Six spin-polarized fermions on Haldane's sphere at 2l = 12 with dipolar repulsion

N = 6 spin-polarized fermions share the 13 orbitals of one Landau level on a sphere, a finite shell with l = 6. That is one flux quantum below the value 2l = 2 N + 1 of the anti-Pfaffian ν = 1/2 state. With n_m the number of pairs of angular momentum 2l − m (m odd), and Haldane's pseudopotentials V_m as coefficients,
H = 2.6973 n₁ + 0.3847 n₃ + 0.1945 n₅ + 0.1346 n₇ + 0.109 n₉ + 0.0981 n₁₁.
These are the rounded values for 10/r³ in the n = 0 Landau level, with r the chord in magnetic lengths ℓ and radius √6. There is no neutralizing background. Bound the ground-state energy E.

Bounds are rounded outwards (lower ones down, upper ones up), and the certificate's constant down. Gaps come from the printed numbers.

The 6 numbers n_m ≥ 0 sum to 15. Spread evenly over the pair states they give 14.39, the mean energy of all 1,716 states. The occupations 0111000001110 of the L_z orbitals give E ≤ 9.99. An unrestricted determinant (50 ms) gives E ≤ 9.27. The best vector in 94 occupation states (10 ms) gives E ≤ 7.54. Gaps to the best upper bound are given as shares of the 6.85 gained below that mean.

Minimizing ⟨H⟩ over mean n_m, under conditions that every state obeys, bounds E from below. The rank-k density multipole has the square G_k = 6 + 2 Σ R_k(m) n_m ≥ 0, where the 6j symbol in R_k(m) = 13(−1)^m{6 6 12−m; 6 6 k} makes it a polynomial in x = (12 − m)(13 − m)/84 − 1: R₁ = x, R₂ = (84 x² + x − 28)/55.
With G₁ alone, the minimum 3.85 has n₃ = 84/17 and n₅ = 171/17, where R₁ ≈ 0.071, −0.333 and G₁ = 0. Dually, with rounded multipliers, every V_m ≥ 0.3511 + 0.4699 R₁, and Σ R_k n_m ≥ −3, so E ≥ 15·0.3511 − 3·0.4699 ≥ 3.85.
With G₁ and G₂ alone, the minimum 4.44 has n₃ ≈ 9.49, n₅ = 45/17 and n₁₁ = 63/22, where R₂ ≈ −0.500, −0.345, 0.929 and G₁ = G₂ = 0. Dually, again with rounded multipliers, every V_m ≥ 0.4456 + 0.5463 R₁ + 0.2000 R₂, so E ≥ 15·0.4456 − 3·0.7463 ≥ 4.44.
With G₁, …, G₈ alone, the minimum 4.62 has n₁ ≈ 0.0829, n₃ ≈ 9.39, n₅ ≈ 2.39, n₉ ≈ 1.20 and n₁₁ ≈ 1.94, where R₈ ≈ −0.027, −0.305, −0.076, −0.188, 0.143 and G₁ = G₂ = G₇ = G₈ = 0.
Each row gives the bound, and the multipole that its minimum violates most, both from unrounded n_m.
conditions | E ≥ | gap | worst multipole | time
G_k, k ≤ 1 | 3.85 | 54% | G₂ = −5.9 | <1 ms
G_k, k ≤ 2 | 4.44 | 45% | G₇ = −1.5 | <1 ms
G_k, k ≤ 3 | 4.44 | 45% | G₇ = −1.5 | <1 ms
G_k, k ≤ 4 | 4.44 | 45% | G₇ = −1.5 | <1 ms
G_k, k ≤ 5 | 4.44 | 45% | G₇ = −1.5 | <1 ms
G_k, k ≤ 6 | 4.44 | 45% | G₇ = −1.5 | <1 ms
G_k, k ≤ 8 | 4.62 | 43% | all ≥ 0 | <1 ms

A rounded certificate for the full linear program subtracts
1.241 G₁ + 0.671 G₂ + 0.288 G₇ + 0.405 G₈
from H, leaving the constant −15.6300 and pair energies ≥ 1.3495. So E ≥ 15·1.3495 − 15.6300 ≥ 4.61. The best trial state's excess of 2.93 over that sits, by unrounded values, in G₂ (32%), G₈ (22%), G₇ (20%), n₇ (14%) and G₁ (12%). The unrounded certificate, which isn't printed, proves the stronger 4.62.

For cubic O, O†O + OO† has no three-body part, so it constrains the n_m too. Its positivity for O = a†a†a† (T1: 13 blocks up to 2×2, 20 ms) gives 6.19 (gap 20%). Adding O = a†a†a (T2: 17 blocks up to 6×6, 40 ms) gives 6.80 (gap 11%). In all, 6.80 ≤ E ≤ 7.54, with the lower bound from the run with T2, whose own certificate isn't printed.

The mean n_m at each optimum, and the structure factor from all the unrounded n_m (uncertified):
m | x | spread evenly | linear program | + T1, T2 | best trial
1 | 0.57 | 4.42 | 0.08 | 1.13 | 1.46
3 | 0.07 | 3.65 | 9.39 | 7.24 | 6.72
5 | −0.33 | 2.88 | 2.39 | 2.57 | 2.88
7 | −0.64 | 2.12 | 0 | 1.38 | 1.34
9 | −0.86 | 1.35 | 1.20 | 1.63 | 1.55
11 | −0.98 | 0.58 | 1.94 | 1.04 | 1.04
G_k/6 for k = 1, …, 12, linear program: 0, 0, 0.20, 2.61, 1.22, 0.68, 0, 0, 0.25, 0.63, 1.13, 0.28.
+ T1, T2: 0.00, 0.20, 0.56, 1.75, 1.22, 0.59, 0.26, 0.22, 0.40, 0.64, 0.73, 0.44.
Best trial: 0.05, 0.23, 0.59, 1.65, 1.09, 0.62, 0.34, 0.26, 0.38, 0.61, 0.73, 0.45.

Adding ⟨H⟩ ≤ 7.54 and extremizing each quantity proves that every ground state has 1.13 ≤ ⟨n₁⟩ ≤ 1.51, 6.25 ≤ ⟨n₃⟩ ≤ 7.25, 6.94 ≤ ⟨G₄⟩ ≤ 11.88 and G₁ ≤ 0.758. As L(L + 1) = 42 G₁, its angular momentum is L ≤ 5, out of a possible 21.